A ±J spin glass on the checkerboard lattice, repeating every 18 sites

The infinite checkerboard lattice consists of the integer points (x, y) with x + y odd, with metric R² = x² + y². Only symmetries that also keep the grid of points with x and y both even count. Spins σ = ±1 have H = −Σ J σσ′, with bonds on the pairs at R² = 2 and those at 4 with a grid point at their midpoint. The couplings have periods (6,0) and (0,6). A cell's sites are a (1,0), b (3,0), c (5,0), d (0,1), e (2,1), f (4,1), g (1,2), h (3,2), i (5,2), j (0,3), k (2,3), l (4,3), m (1,4), n (3,4), o (5,4), p (0,5), q (2,5), r (4,5). Two letters name a bond, which may cross into the next cell. Unless listed, J = 1.

Sample 1: J = −1 on ac, ad, ae, bc, cf, eh, ek, gi, hl, jm, km, ln, mq, or.
Sample 2: J = −1 on ad, ap, bq, cd, dj, eh, eq, fh, fi, gj, hk, hl, il, kn, ln, mo, mq, no, nr, or.
Sample 3: J = −1 on bc, br, cp, eg, eq, hk, ij, jm, mp, nr.
Sample 4: J = −1 on ab, ac, ap, bc, cp, dg, di, eg, eh, ek, fh, fi, gh, gi, gj, hk, ij, jm, km, kn, lr, mn, mp, mq, no, nr.

Bound each sample's ground-state energy per cell, E₀, over all configurations of the infinite lattice.

Per cell, E = −S + 2W, where S is the sum of the strengths |J|, and W is that sum over the broken (positive) terms. A loop with a negative product of J is frustrated: it must break a bond. If such loops are weighted so that those through each term add to at most its strength, their total weight is at most W. Those tried here repeat no letter, and loops must close in the infinite lattice.

Sample 1 has S = 54. Its shortest candidates have 3 terms (abe, acp, adp, aeq, bcr, cfr, dgi, egh, egk, fhl, gij, hil, jmo, jmp, kmn, lno, lnr, lor, mnq, nor), and the best weights give W ≥ 10. Breaking ae, ap, cr, eg, gi, hl, jm, ln, mn, or in every cell would pay for these, but gives behf no break. Allowing up to 4, 5 terms (40, 82 candidates) gives 12, 13.
The certificate puts weight 1 on adp, aeq, bcr, dgi, hil, jmo, mnq, behf, eghk, cdjif, gjpmk; 1/2 on lor, lnr, lno, nor. So E₀ ≥ −54 + 2·13 = −28.
Setting σ = +1 only on c, d, g, h, k, n, q, r, and reversing all spins with each step of (0,6), breaks ae, ap, cr, di, dj, eg, fh, gj, hi, jm, lr, mn, no, so W = 13 and E₀ = −28. The shortest loops proved 77% of W. A ground state can break terms with spare strength only at zero density, and here these are ab, ac, bq, cp, fl, fr, kn, kq, op.

Sample 2 has S = 54. Its shortest candidates have 3 terms (abq, acp, aeq, cdp, dij, egh, ghk, gij, jmo, kmn, kmq, knq, lor, mnq, mop, nor), and the best weights give W ≥ 8. Breaking aq, cp, gh, ij, km, mo, nq, or in every cell would pay for these, but gives adge no break. Allowing up to 4, 5, 6 terms (32, 64, 198 candidates) gives 9, 19/2, 10.
The certificate puts weight 1 on abq, cdp, ghk, gij, jmo, kmn, lor, adge, acrnop, ehlnqk. So E₀ ≥ −54 + 2·10 = −34.
Setting σ = +1 only on d, g, h, i, n, q breaks ap, aq, dp, eg, gk, ij, kq, mn, mo, or, so W = 10 and E₀ = −34. The shortest loops proved 80% of W. Strength is spare on bc, be, bf, br, cf, di, dj, eq, fh, fi, fl, fr, hi, il, jp, mp, mq.

Sample 3 has S = 54. Its shortest candidates have 3 terms (acp, aeq, bcf, beq, bfr, cdp, dij, egh, egk, ehk, ghk, gij, jmo, lnr, mop, nor), and the best weights give W ≥ 8. Breaking bf, cp, eg, eq, hk, ij, mo, nr in every cell would pay for these, but gives apmq no break. Allowing up to 4, 5 terms (34, 74 candidates) gives 9, 10.
The certificate puts weight 1 on aeq, bcf, cdp, dij, ehk, mop, nor, gjmk, abegd, bqnlr. So E₀ ≥ −54 + 2·10 = −34.
Setting σ = +1 on the whole cell breaks bc, br, cp, eg, eq, hk, ij, jm, mp, nr, so W = 10 and E₀ = −34. The shortest loops proved 80% of W. Strength is spare on ac, ap, cr, fh, fi, fl, fr, gh, gi, hi, hl, il, jo, jp, kn, kq, lo, mn, mq.

Sample 4 has S = 54. Its shortest candidates have 3 terms (abe, abq, acd, acp, adp, bcf, bcr, cdp, dgi, egh, ehk, fhl, fil, gij, jmo, kmn, knq, lno, lor, mop), and the best weights give W ≥ 10. Breaking ab, ac, bc, dp, eh, fl, gi, kn, lo, mo in every cell would pay for these, but gives apmq no break. Allowing up to 4, 5 terms (41, 81 candidates) gives 12, 13.
The certificate puts weight 1 on acd, kmn; 1/2 on abe, abq, bcf, bcr, dgi, ehk, fil, fhl, gij, jmo, lor, lno, mop, apmq, bqnr, cpor, ehgk, aegdp, beghf, cfidp, gjmqk, hkqnl. So E₀ ≥ −54 + 2·13 = −28.
Setting σ = +1 only on d, h, i, j, l, n, p, and reversing all spins with each step of (6,0), breaks ab, ad, bc, cp, eg, ek, fl, gi, km, lo, mo, mq, nq, so W = 13 and E₀ = −28. The shortest loops proved 77% of W. Strength is spare on dj, eq, fr, hi, ij, il, jo, jp, lr, no, nr.

All this took 0.6 s, with the cell's loops already listed.